Lehmann's and Ritz's bounds from two functions for a quadratic-plus-quartic potential in four dimensions

(a) A particle in four dimensions has H = −∇² + V with V = r⁴/20 + 2r² (ħ²/2m = 1). E₀ < E₁ < … are its levels among radial states. Enclose E₀ and E₁ with 2 × 2 matrices.
(b) As in (a), with V = r⁴/2 + 2r².
(c) As in (a), with V = r⁴ + 2r².

Bounds, including those on roots, are rounded outwards (lower ones down, upper ones up). Percentage gaps come from the rounded numbers as printed.

(a) Here ∇²ψ = ψ″ + 3ψ′/r, with weight r³.

The harmonic potential V₀ = 9r²/4 has levels eₙ = (3/2)(4n + 4). Since
  V − V₀ + 1/3 = r⁴/20 − r²/4 + 1/3 = (1/20)(r² − 5/2)² + 1/48 ≥ 0
min–max gives E₂ ≥ 18 − 1/3 = 53/3.

Put K = H − 53/3, and take χ₁ = φ = e^(−3r²/4) and χ₂ = r²φ. Then Kχ₁ = (r⁴/20 − r²/4 − 35/3)φ and Kχ₂ = (r⁶/20 − r⁴/4 − 17r²/3 − 8)φ. Averaging over the normalized φ², ⟨rⁿ⁺²⟩/⟨rⁿ⟩ = (n + 4)/3, so ⟨r²⟩ = 4/3, ⟨r⁴⟩ = 8/3, ⟨r⁶⟩ = 64/9, ⟨r⁸⟩ = 640/27, ⟨r¹⁰⟩ = 2560/27 and ⟨r¹²⟩ = 35840/81. Then
  A₁₁ = (χ₁, Kχ₁) = ⟨r⁴/20 − r²/4 − 35/3⟩ = 2/15 − 1/3 − 35/3 = −178/15
  A₁₂ = (χ₁, Kχ₂) = ⟨r⁶/20 − r⁴/4 − 17r²/3 − 8⟩ = 16/45 − 2/3 − 68/9 − 8 = −238/15
  A₂₂ = (χ₂, Kχ₂) = ⟨r⁸/20 − r⁶/4 − 17r⁴/3 − 8r²⟩ = 32/27 − 16/9 − 136/9 − 32/3 = −712/27
  B₁₁ = (Kχ₁, Kχ₁) = ⟨r⁸/400 − r⁶/40 − 53r⁴/48 + 35r²/6 + 1225/9⟩ = 8/135 − 8/45 − 53/18 + 70/9 + 1225/9 = 38023/270
  B₁₂ = (Kχ₁, Kχ₂) = ⟨r¹⁰/400 − r⁸/40 − 193r⁶/240 + 59r⁴/15 + 613r²/9 + 280/3⟩ = 32/135 − 16/27 − 772/135 + 472/45 + 2452/27 + 280/3 = 25456/135
  B₂₂ = (Kχ₂, Kχ₂) = ⟨r¹²/400 − r¹⁰/40 − 121r⁸/240 + 61r⁶/30 + 325r⁴/9 + 272r²/3 + 64⟩ = 448/405 − 64/27 − 968/81 + 1952/135 + 2600/27 + 1088/9 + 64 = 38128/135
and the overlaps are S = [[1, 4/3], [4/3, 8/3]]. A is negative definite, with determinant 123884/2025.

Write E = 53/3 − s. Ritz's det(A + sS) = 0 is 450s² − 7950s + 30971 = 0, with roots of at least 11.86703 and 5.79963. Lehmann's det(B + sA) = 0 is 278739s² − 4927123s + 19215634 = 0, with roots of at most 11.86755 and 5.80893. The latter is Ritz's method for 1/K on the vectors Kχ, and gives lower bounds on E₀ and E₁, since K has no third negative level.

So 5.79911 ≤ E₀ ≤ 5.79964 and 11.85773 ≤ E₁ ≤ 11.86704, gaps of 0.0087% and 0.15% of the numerical spacing. The uncertified numerical values are 5.799142 and 11.861661.

(b) The harmonic potential V₀ = 4r² has levels eₙ = 2(4n + 4). Since
  V − V₀ + 2 = r⁴/2 − 2r² + 2 = (1/2)(r² − 2)² ≥ 0
min–max gives E₂ ≥ 24 − 2 = 22.

Put K = H − 22, and take χ₁ = φ = e^(−r²) and χ₂ = r²φ. Then Kχ₁ = (r⁴/2 − 2r² − 14)φ and Kχ₂ = (r⁶/2 − 2r⁴ − 6r² − 8)φ. Averaging over the normalized φ², ⟨rⁿ⁺²⟩/⟨rⁿ⟩ = (n + 4)/4, so ⟨r²⟩ = 1, ⟨r⁴⟩ = 3/2, ⟨r⁶⟩ = 3, ⟨r⁸⟩ = 15/2, ⟨r¹⁰⟩ = 45/2 and ⟨r¹²⟩ = 315/4. Then
  A₁₁ = (χ₁, Kχ₁) = ⟨r⁴/2 − 2r² − 14⟩ = 3/4 − 2 − 14 = −61/4
  A₁₂ = (χ₁, Kχ₂) = ⟨r⁶/2 − 2r⁴ − 6r² − 8⟩ = 3/2 − 3 − 6 − 8 = −31/2
  A₂₂ = (χ₂, Kχ₂) = ⟨r⁸/2 − 2r⁶ − 6r⁴ − 8r²⟩ = 15/4 − 6 − 9 − 8 = −77/4
  B₁₁ = (Kχ₁, Kχ₁) = ⟨r⁸/4 − 2r⁶ − 10r⁴ + 56r² + 196⟩ = 15/8 − 6 − 15 + 56 + 196 = 1863/8
  B₁₂ = (Kχ₁, Kχ₂) = ⟨r¹⁰/4 − 2r⁸ − 6r⁶ + 36r⁴ + 100r² + 112⟩ = 45/8 − 15 − 18 + 54 + 100 + 112 = 1909/8
  B₂₂ = (Kχ₂, Kχ₂) = ⟨r¹²/4 − 2r¹⁰ − 2r⁸ + 16r⁶ + 68r⁴ + 96r² + 64⟩ = 315/16 − 45 − 15 + 48 + 102 + 96 + 64 = 4315/16
and the overlaps are S = [[1, 1], [1, 3/2]]. A is negative definite, with determinant 853/16.

Write E = 22 − s. Ritz's det(A + sS) = 0 is 8s² − 178s + 853 = 0, with roots of at least 15.2651 and 6.9848. Lehmann's det(B + sA) = 0 is 6824s² − 153370s + 750283 = 0, with roots of at most 15.2792 and 7.196.

So 6.7208 ≤ E₀ ≤ 6.7349 and 14.8040 ≤ E₁ ≤ 15.0152, gaps of 0.17% and 2.6% of the numerical spacing. The uncertified numerical values are 6.72311 and 14.93561.

(c) The harmonic potential V₀ = 25r²/4 has levels eₙ = (5/2)(4n + 4). Since
  V − V₀ + 289/64 = r⁴ − 17r²/4 + 289/64 = (r² − 17/8)² ≥ 0
min–max gives E₂ ≥ 30 − 289/64 = 1631/64 > 25.

Put K = H − 25, and take χ₁ = φ = e^(−5r²/4) and χ₂ = r²φ. Then Kχ₁ = (r⁴ − 17r²/4 − 15)φ and Kχ₂ = (r⁶ − 17r⁴/4 − 5r² − 8)φ. Averaging over the normalized φ², ⟨rⁿ⁺²⟩/⟨rⁿ⟩ = (n + 4)/5, so ⟨r²⟩ = 4/5, ⟨r⁴⟩ = 24/25, ⟨r⁶⟩ = 192/125, ⟨r⁸⟩ = 384/125, ⟨r¹⁰⟩ = 4608/625 and ⟨r¹²⟩ = 64512/3125. Then
  A₁₁ = (χ₁, Kχ₁) = ⟨r⁴ − 17r²/4 − 15⟩ = 24/25 − 17/5 − 15 = −436/25
  A₁₂ = (χ₁, Kχ₂) = ⟨r⁶ − 17r⁴/4 − 5r² − 8⟩ = 192/125 − 102/25 − 4 − 8 = −1818/125
  A₂₂ = (χ₂, Kχ₂) = ⟨r⁸ − 17r⁶/4 − 5r⁴ − 8r²⟩ = 384/125 − 816/125 − 24/5 − 32/5 = −1832/125
  B₁₁ = (Kχ₁, Kχ₁) = ⟨r⁸ − 17r⁶/2 − 191r⁴/16 + 255r²/2 + 225⟩ = 384/125 − 1632/125 − 573/50 + 102 + 225 = 76389/250
  B₁₂ = (Kχ₁, Kχ₂) = ⟨r¹⁰ − 17r⁸/2 − 31r⁶/16 + 77r⁴ + 109r² + 120⟩ = 4608/625 − 3264/125 − 372/125 + 1848/25 + 436/5 + 120 = 162128/625
  B₂₂ = (Kχ₂, Kχ₂) = ⟨r¹² − 17r¹⁰/2 + 129r⁸/16 + 53r⁶/2 + 93r⁴ + 80r² + 64⟩ = 64512/3125 − 39168/625 + 3096/125 + 5088/125 + 2232/25 + 64 + 64 = 752272/3125
and the overlaps are S = [[1, 4/5], [4/5, 24/25]]. A is negative definite, with determinant 688636/15625.

Write E = 25 − s. Ritz's det(A + sS) = 0 is 1250s² − 31750s + 172159 = 0, with roots of at least 17.5541 and 7.8458. Lehmann's det(B + sA) = 0 is 860795s² − 22088701s + 122358226 = 0, with roots of at most 17.5711 and 8.0898.

So 7.4289 ≤ E₀ ≤ 7.4459 and 16.9102 ≤ E₁ ≤ 17.1542, gaps of 0.18% and 2.5% of the numerical spacing. The uncertified numerical values are 7.43234 and 17.06392.